Free energy of the spin-½ transverse-field Ising ferromagnet on the pyrochlore lattice with two types of bond at T = 3

The infinite pyrochlore lattice has sites A, B, C and D in each cell (x,y,z). With a bare letter meaning cell 0, the bonds of type 1 are the translates of A–C, A–C(0,−1,0), A–D, A–D(0,0,−1), B–C, B–C(1,−1,0), B–D and B–D(1,0,−1); those of type 2 are the translates of A–B, A–B(−1,0,0), C–D and C–D(0,1,−1). Each site has Pauli matrices X, Y, Z, and H is the sum of −XᵢXⱼ over bonds of type 1, −(1/2) XᵢXⱼ over bonds of type 2 and −2 Zᵢ over sites. Bound f = −T ln tr e^(−H/T) per site.

Bounds are rounded outwards (lower ones down, upper ones up). Gaps and their scale Δ come from the printed numbers, and Δ is rounded up.

Cover the lattice with copies of a tile of N sites. The product of their Gibbs states gives Nf ≤ −T ln tr e^(−H_tile/T) + ⟨cut bonds⟩ (Gibbs–Bogoliubov). For a lower bound, put bonds related by H's symmetries in one class, and divide each coupling in the tile by the share of its class that the tiles keep. H is then the mean of that tiling's symmetric images, and as f is concave in H, Nf is at least the scaled tile's free energy.

The tile 1 = A, 2 = B, 3 = C, 4 = D has these levels.
even number of ↓: the characteristic polynomial has the factor E⁴ + E³ − 81E² − 49E + 512, and the levels are −8.812, −2.955, 0 (×3), 1, 2.331, 8.437
odd number of ↓: (−5 − √89)/2, (1 − √65)/2 (×2), (3 − √73)/2, (−5 + √89)/2, (1 + √65)/2 (×2), (3 + √73)/2
With them unrounded, the trace is e^(2.94) + e^(2.41) + 2e^(1.18) + e^(0.98) + e^(0.92) + … ≈ 46.94, and the cut bonds average zero, so f ≤ −2.8866. Scaling 1–2, 1–3, 2–3, 1–4, 2–4, 3–4 by 2 makes the trace e^(3.95) + e^(3.80) + e^(1.37) + 2e^(1.04) + e^(2/3) + … ≈ 113.09, so f ≥ −3.5462.

These are the bounds from the tiles found to keep the most squared coupling, with times that leave out that search.
N | bonds kept | f ≥ | f ≤ | time
4 | 6 of 12 | −3.5462 | −2.8866 | 0.03 s
8 | 13 of 24 | −3.4467 | −2.9029 | 0.05 s

Now order the sites by z, then y, then x, then letter. Give each a shield, a few earlier sites, and let h be its bonds to earlier sites plus its field. By strong subadditivity, f is at least the mean over sites of ⟨h⟩ − T[S(site and shield) − S(shield)]. Each term alone is at least −T ln λmax(R), where R is e^(−h/T) traced over the site.
A has the earlier neighbours B(−1,0,0), C(0,−1,0), D(0,0,−1), and R has eigenvalues 2.491 (×4), 2.736 (×2), 3.251 (×2). Its shield then grows by D(0,1,−1).
B has the earlier neighbours A, C(1,−1,0), D(1,0,−1), and R has eigenvalues 2.491 (×4), 2.736 (×2), 3.251 (×2). Its shield then grows by D(0,1,−1).
C has the earlier neighbours B, A, D(0,1,−1), and R has eigenvalues 2.491 (×4), 2.736 (×2), 3.251 (×2). Its shield then grows by D(0,2,−1).
D has the earlier neighbours C, B, A, and R has eigenvalues 2.491 (×4), 2.736 (×2), 3.251 (×2). Its shield then grows by D(1,−1,0).
So −(3/4) ln(3.251 × 3.251 × 3.251 × 3.251) gives f ≥ −3.54. The Markov entropy decomposition instead minimizes that mean over density matrices that agree wherever their images under H's symmetries overlap, with shields grown to k sites. Its gap to the best tiling's f ≤ −2.9029 is given relative to Δ = 1.10, the most that the best lower bound lets f lie below −T ln 2.
k | unknown averages | f ≥ | gap/Δ | time
3 | 51 | −3.2337 | 30% | 0.3 s
4 | 571 | −3.1757 | 25% | 3 s

These are some uncertified averages in the density matrices that attain those bounds, with a dash where none of them holds the sites.
average | k = 3 | k = 4
⟨XX⟩ on A, C | 0.521 | 0.516
⟨XX⟩ on A, B | 0.540 | 0.491
⟨Z⟩ on A | 0.437 | 0.442
⟨XX⟩ on A, D(0,1,−1) | 0.718 | 0.497
⟨XX⟩ on B(−1,0,0), D(0,1,−1) | – | 0.811
⟨XX⟩ on C(0,−1,0), D(0,1,−1) | – | 0.537
⟨XX⟩ on D(0,0,−1), D(0,1,−1) | – | 0.515
⟨XX⟩ on B, D(0,2,−1) | – | 0.696
⟨XX⟩ on A, D(0,2,−1) | – | 0.696

With translations as the only lattice symmetry, k = 3 gives −3.2866. For comparison, the high-temperature series −T ln 2 − (25/8)T⁻¹ − T⁻² + (721/192)T⁻³ is no bound. It is set beside the bounds on f here.
T | k = 3 ≥ | tiles ≤ | series
12 | −8.602 | −8.538 | −8.583
6 | −4.742 | −4.596 | −4.690
3 | −3.234 | −2.902 | −3.093
3/2 | −2.927 | −2.365 | −2.455
3/4 | −2.911 | −2.248 | 2.437